Ground state of 3 logarithmic charges on the interval (−2, 3) beside 3 fixed charges

3 classical unit charges move on the interval (−2, 3), with the pair energy −ln|x − x′|. Each also has the energy U(x) = −ln|x + 2| − ln|x| − (1/2) ln|x − 3|, from a charge 1 fixed at −2, a charge 1 fixed at 0 and a charge 1/2 fixed at 3. Find the lowest energy E₀, and how many charges lie on each side of 0.

Bounds, including the cost of any other n, are rounded outwards (lower ones down, upper ones up). Gaps come from the printed bounds.

With the order fixed, and the number n of charges left of 0, every term is convex, so the energy lies above its tangent plane and a stationary point is that sector's minimum. Following Stieltjes, let y = Π(x − x_i). The force on x_i from the other mobile charges is y″/(2y′), and must equal U′ = −1/(x + 2) − 1/x − (1/2)/(x − 3). So (x³ − x² − 6x)y″ + (5x² − 6x − 12)y′ vanishes at all 3 zeros of y, and is a multiple of y. The leading power fixes the factor as 21x + λ, with λ still free.

Moving 21xy to the left leaves a tridiagonal eigenvalue problem for λ:
1 ↦ −21x
x ↦ −16x² − 6x − 12
x² ↦ −9x³ − 14x² − 36x
x³ ↦ −24x³ − 72x²
The leading minors of λ minus this matrix, by the three-term recursion, are
λ
λ² + 6λ − 252
λ³ + 20λ² − 744λ − 3528
λ⁴ + 44λ³ − 912λ² − 25272λ + 78624

The last has 4 real roots. Each gives a y with a different n, as isolating its zeros in interval arithmetic shows, so every sector is covered. Σx and E use the unrounded zeros.
λ | Σx | zeros | n | E, at least
−51.611 | −3.068 | −1.671, −1.031, −0.366 | 3 | −0.3732
−20.828 | 0.352 | −1.538, −0.678, 2.569 | 2 | −5.4379
2.859 | 2.984 | −1.318, 1.592, 2.71 | 1 | −7.040236
25.58 | 5.509 | 0.797, 1.933, 2.778 | 0 | −5.7334
Each sector attains its E, so −7.040236 ≤ E₀ ≤ −7.040235, with n = 1. Any other n costs at least 1.3 more. For n = 1, y ≈ x³ − 2.984x² − 1.355x + 5.688.

Cluster bounds, for comparison. Averaging over all subsets of m charges, E is 6/(m(m − 1)) times the mean energy of a subset in the weaker field tU, with t = (m − 1)/2. The same equation gives a subset's minimum. The last column is the gap per pair, relative to the unit coupling.
m | t | best positions | minimum | factor | lower bound | gap
2 | 1/2 | −1.291, 2.558 | −2.69165 | 3 | −8.075 | 34%